Positive operators on two qubits: is (A + B)² ≥ A²?

X, Y, Z are Pauli matrices, and a string is a product of them. Show that A and B are nonnegative, and decide whether (A + B)² ≥ A², as it would be for numbers.
  (a) A = 5 − X₁ − Z₁ + 3X₂; B = 8 − 4X₁Z₂ − 4Y₁Y₂
  (b) A = 5 + 2X₁ − 3Z₁ − X₂; B = 3 + 2X₁Z₂ − Y₁Y₂
  (c) A = 9 − 3X₁ + 4Z₁ + 4X₂; B = 2 + X₁Z₂ − Y₁Y₂
  (d) A = 5 + 2X₁ − Z₁ − X₂; B = 7 − 3X₁Z₂ − 4Y₁Y₂

Bounds are rounded outwards (lower ones down, upper ones up).

(a) A sum Σ aP of mutually anticommuting strings squares to Σ a², so it is at least −√(Σ a²). Splitting the terms into such groups,
  −X₁ − Z₁ ≥ −√(1 + 1) = −√2
  3X₂ ≥ −3
and A ≥ 2 − √2 ≥ 0.58. Likewise
  −4X₁Z₂ − 4Y₁Y₂ ≥ −8 (term by term)
and B ≥ 0. If A and B commuted, that would settle it. But AB − BA = 8iZ₁Y₂ − 16iY₁Z₂ + 16iX₁Y₂.

Anticommuting pairs drop out of the symmetric product: AB + BA = 80 + 8Z₂ − 16X₁ − 16Z₁ + 48X₂ − 40X₁Z₂ − 40Y₁Y₂, and B² = 96 + 32Z₁X₂ − 64X₁Z₂ − 64Y₁Y₂. The question is whether M = (A + B)² − A² = AB + BA + B² = 176 + 8H is nonnegative, where H = Z₂ − 2X₁ − 2Z₁ + 6X₂ − 13X₁Z₂ − 13Y₁Y₂ + 4Z₁X₂.

Take the state (unnormalized, with Z = 1 on ↑):
  3|↑↑⟩ + 2|↑↓⟩ + 3|↓↑⟩ − 3|↓↓⟩ on sites 1 and 2, with ⟨X₁⟩ = 6/31, ⟨Z₁⟩ = −5/31, ⟨X₂⟩ = −6/31, ⟨Z₂⟩ = 5/31, ⟨X₁Z₂⟩ = ⟨Y₁Y₂⟩ = ⟨Z₁X₂⟩ = 30/31
This gives ⟨H⟩ = 5/31 − 2·(6/31) − 2·(−5/31) + 6·(−6/31) − 13·(30/31) − 13·(30/31) + 4·(30/31) = −693/31 ≤ −22.3548. Then ⟨M⟩ = 176 + 8·(−693/31) = −88/31 ≤ −2.8387, so the inequality is false. M's least eigenvalue (uncertified) is about −3.118.

(b) Grouping the terms,
  2X₁ − 3Z₁ ≥ −√(4 + 9) = −√13
  −X₂ ≥ −1
and A ≥ 4 − √13 ≥ 0.39. Likewise
  2X₁Z₂ − Y₁Y₂ ≥ −3 (term by term)
and B ≥ 0. But AB − BA = −4iZ₁Y₂ − 10iY₁Z₂ − 2iX₁Y₂.

Now AB + BA = 30 + 8Z₂ + 12X₁ − 18Z₁ − 6X₂ + 20X₁Z₂ − 10Y₁Y₂, and B² = 14 − 4Z₁X₂ + 12X₁Z₂ − 6Y₁Y₂. The question is whether M = AB + BA + B² = 44 + 2H is nonnegative, where H = 4Z₂ + 6X₁ − 9Z₁ − 3X₂ + 16X₁Z₂ − 8Y₁Y₂ − 2Z₁X₂.

Take the state:
  4|↑↑⟩ − 3|↑↓⟩ − 3|↓↑⟩ − 2|↓↓⟩ on sites 1 and 2, with ⟨X₁⟩ = ⟨X₂⟩ = −6/19, ⟨Z₁⟩ = ⟨Z₂⟩ = 6/19, ⟨X₁Z₂⟩ = ⟨Z₁X₂⟩ = −18/19, ⟨Y₁Y₂⟩ = 17/19
This gives ⟨H⟩ = 4·(6/19) + 6·(−6/19) − 9·(6/19) − 3·(−6/19) + 16·(−18/19) − 8·(17/19) − 2·(−18/19) = −436/19 ≤ −22.9473. Then ⟨M⟩ = 44 + 2·(−436/19) = −36/19 ≤ −1.8947, so the inequality is false. M's least eigenvalue is about −2.127.

(c) Grouping the terms,
  −3X₁ + 4Z₁ ≥ −√(9 + 16) = −5
  4X₂ ≥ −4
and A ≥ 0. Likewise
  X₁Z₂ − Y₁Y₂ ≥ −2 (term by term)
and B ≥ 0. But AB − BA = 6iZ₁Y₂.

Now AB + BA = 36 − 6Z₂ − 12X₁ + 16Z₁ + 16X₂ + 18X₁Z₂ − 18Y₁Y₂, and B² = 6 − 2Z₁X₂ + 4X₁Z₂ − 4Y₁Y₂. The question is whether M = AB + BA + B² = 42 + 2H is nonnegative, where H = −3Z₂ − 6X₁ + 8Z₁ + 8X₂ + 11X₁Z₂ − 11Y₁Y₂ − Z₁X₂.

Take the state:
  4|↑↑⟩ − 5|↑↓⟩ − |↓↑⟩ − 7|↓↓⟩ on sites 1 and 2, with ⟨X₁⟩ = 62/91, ⟨Z₁⟩ = −9/91, ⟨X₂⟩ = −2/7, ⟨Z₂⟩ = −57/91, ⟨X₁Z₂⟩ = −6/7, ⟨Y₁Y₂⟩ = 66/91, ⟨Z₁X₂⟩ = −54/91
This gives ⟨H⟩ = −3·(−57/91) − 6·(62/91) + 8·(−9/91) + 8·(−2/7) + 11·(−6/7) − 11·(66/91) + 54/91 = −2011/91 ≤ −22.0989. Then ⟨M⟩ = 42 + 2·(−2011/91) = −200/91 ≤ −2.1978, so the inequality is false. M's least eigenvalue is about −2.277.

(d) Grouping the terms,
  2X₁ − Z₁ ≥ −√(4 + 1) = −√5
  −X₂ ≥ −1
and A ≥ 4 − √5 ≥ 1.76. Likewise
  −3X₁Z₂ − 4Y₁Y₂ ≥ −7 (term by term)
and B ≥ 0. But AB − BA = −16iZ₁Y₂ + 14iY₁Z₂ − 14iX₁Y₂.

Now AB + BA = 70 − 12Z₂ + 28X₁ − 14Z₁ − 14X₂ − 30X₁Z₂ − 40Y₁Y₂, and B² = 74 + 24Z₁X₂ − 42X₁Z₂ − 56Y₁Y₂. The question is whether M = AB + BA + B² = 144 + 2H is nonnegative, where H = −6Z₂ + 14X₁ − 7Z₁ − 7X₂ − 36X₁Z₂ − 48Y₁Y₂ + 12Z₁X₂.

Take the state:
  3|↑↑⟩ + 3|↑↓⟩ + 2|↓↑⟩ − 3|↓↓⟩ on sites 1 and 2, with ⟨X₁⟩ = −6/31, ⟨Z₁⟩ = 5/31, ⟨X₂⟩ = 6/31, ⟨Z₂⟩ = −5/31, ⟨X₁Z₂⟩ = ⟨Y₁Y₂⟩ = ⟨Z₁X₂⟩ = 30/31
This gives ⟨H⟩ = −6·(−5/31) + 14·(−6/31) − 7·(5/31) − 7·(6/31) − 36·(30/31) − 48·(30/31) + 12·(30/31) = −2291/31 ≤ −73.9032. Then ⟨M⟩ = 144 + 2·(−2291/31) = −118/31 ≤ −3.8064, so the inequality is false. M's least eigenvalue is about −4.147.